Is there a gap in a dipole-conserving chain of thin-torus type?

Each site of an infinite chain has the states |0⟩, |1⟩, and H = Σhᵢ, where hᵢ acts on 4 consecutive sites as P₁ + (1/4)P₂, with orthogonal projectors on
P₁: 2|0110⟩ − |1001⟩
P₂: the span of |0101⟩, |1010⟩, |1011⟩, |1101⟩
Bound Δ, the infimum of the positive spectrum over all finite defects and domain walls between zero-energy states.

All bounds are rounded outwards (lower ones down, upper ones up). The percentage width comes from the printed bounds, as does the percentage after “at least”, which is rounded down.

The moves conserve the count N(1). Up to period 3, the repeating patterns on which no term acts are 0 and 1.

Upper bounds. H maps a finite defect in such patterns only to other shapes and positions of it, and any positive level among these is at least Δ. A search of thousands of defects for low levels gave these examples:
- …000 11011 000…, …000 100111 000… and …000 111001 000… form a closed class, which stays in place. On it 10H = [[21,−4,−4], [−4,2,0], [−4,0,2]]. Here the lowest level is (23 − √489)/20 ≤ 0.04434.
- …000 11000111 000…, …000 100100111 000…, …000 100011011 000… and …000 1000111001 000… form a closed class, which stays in place. On it 10H = [[8,−4,0,0], [−4,4,−4,0], [0,−4,21,−4], [0,0,−4,2]]. Here the lowest level is at most 0.03937, a root of 250x⁴ − 875x³ + 755x² − 130x + 4.
- …000 100011100011 000…, …000 1000111001001 000…, …000 1000110110001 000…, …000 1001001110001 000… and …000 110001110001 000… form a closed class, which stays in place. On it 10H = [[8,−4,0,0,0], [−4,4,−4,0,0], [0,−4,21,−4,0], [0,0,−4,4,−4], [0,0,0,−4,8]]. Here the lowest level is at most 0.0356570, a root of 50x³ − 165x² + 118x − 4.

On 5 sites, h₁+h₂ splits the strings on which it acts into connected classes:
00101 (and 3 more with this spectrum): 1/4
00110 01001 (and 1 more with this spectrum): [[4,−2], [−2,1]]/5, eigenvalues 0, 1
01010 (and 4 more with this spectrum): 1/2
01101 10011 (and 1 more with this spectrum): [[21,−8], [−8,4]]/20, characteristic polynomial 20x² − 25x + 1, eigenvalues (25 − √545)/40, (25 + √545)/40

On 7 sites, h₁+h₂+h₃+h₄ has these lowest classes:
0000101 (and 9 more with this spectrum): 1/4
0001101 0010011 (and 1 more with this spectrum): [[21,−8], [−8,4]]/20, characteristic polynomial 20x² − 25x + 1, eigenvalues (25 − √545)/40, (25 + √545)/40
0010110 0011001 0100101 (and 1 more with this spectrum): [[26,−8,0], [−8,20,−8], [0,−8,9]]/20, characteristic polynomial 200x³ − 550x² + 403x − 61, eigenvalues 0.204, 0.920, 1.63
0011011 0100111 (and 3 more with this spectrum): [[13,−4], [−4,2]]/10, characteristic polynomial 10x² − 15x + 1, eigenvalues (15 − √185)/20, (15 + √185)/20
0110101 1001101 1010011 (and 1 more with this spectrum): [[31,−8,0], [−8,25,−8], [0,−8,9]]/20, characteristic polynomial 1600x³ − 5200x² + 4604x − 883, eigenvalues 0.264, 1.12, 1.87
0110110 0111001 1001110: [[21,−4,−4], [−4,2,0], [−4,0,2]]/10, characteristic polynomial (5x − 1)(10x² − 23x + 1), eigenvalues (23 − √489)/20, 1/5, (23 + √489)/20
1011011 1100111 (and 1 more with this spectrum): [[31,−8], [−8,4]]/20, characteristic polynomial 20x² − 35x + 3, eigenvalues (35 − √985)/40, (35 + √985)/40

Lower bounds. Let εₘ be the least nonzero level of m consecutive terms with open ends. Terms more than 3 apart commute, so their products are ≥ 0, and ‖h‖ ≤ 1. Squaring the block and adding its translates, as Knabe did, then gives Δ ≥ (mεₘ − 3²)/(m − 3), which no length below makes positive. More flexibly, a semidefinite program makes Σᵢⱼhᵢhⱼ/(m − |i − j|) − γΣhᵢ/m + Y⊗1 − 1⊗Y ≥ 0 on the block, where Y acts on the excited states of m − 1 terms, within each class of strings that they connect. Over all translates Y cancels and only distant products are missing, so H² ≥ γH and Δ ≥ γ.
m | largest matrix | εₘ ≥ | in the class of | unknowns in Y | γ | seconds
4 | 3 | 0.0413 | 0001101 | 48 | fails (≈ −0.60) | 0.06
5 | 6 | 0.0337 | 01100011 | 121 | fails (≈ −0.097) | 0.1
6 | 6 | 0.0337 | 001100011 | 296 | fails (≈ −0.011) | 0.2
7 | 10 | 0.0337 | 0001100011 | 705 | 0.0301 | 3
8 | 10 | 0.0337 | 00001100011 | 1659 | 0.0356569 | 8
9 | 20 | 0.0337 | 000001100011 | – | not run | 0.7

What mattered at m = 8. Each version of that inequality is limited by a worst block state (uncertified), whose products at distance 0, 1, … add up to about the best γ, in units of its energy. With Y = 0 it has 12, 12, ≈0, 26, 26, ≈0, 12, 12% of its energy on successive terms (averaged over degenerate states), whereas Y forces equal shares.
version | % of its energy in the leading parts of h | products by distance | γ
Y = 0 | P₁: 100, the rest: <1 | 0.999, −0.001, −0.002, −1.316, ≈0, ≈0, ≈0, ≈0 | none
no products beyond distance 3 | P₁: 82, P₂: 18 | 0.864, −0.107, −0.133, −0.824 | none
full | P₂: 78, P₁: 22 | 0.4146, −0.1673, −0.3625, 0.1508, ≈0, ≈0, ≈0, ≈0 | 0.0356569

So 0.0356569 ≤ Δ ≤ 0.0356570, a width of under 0.001% of the upper bound. The level ε₉ ≤ 0.0338, with 40.2, 9.4, ≈0, ≈0, 0.8, ≈0, ≈0, 9.4, 40.2% of its energy on successive terms (averaged over its degenerate states), lies at least 5.2% below Δ: the ends put it inside the bulk gap.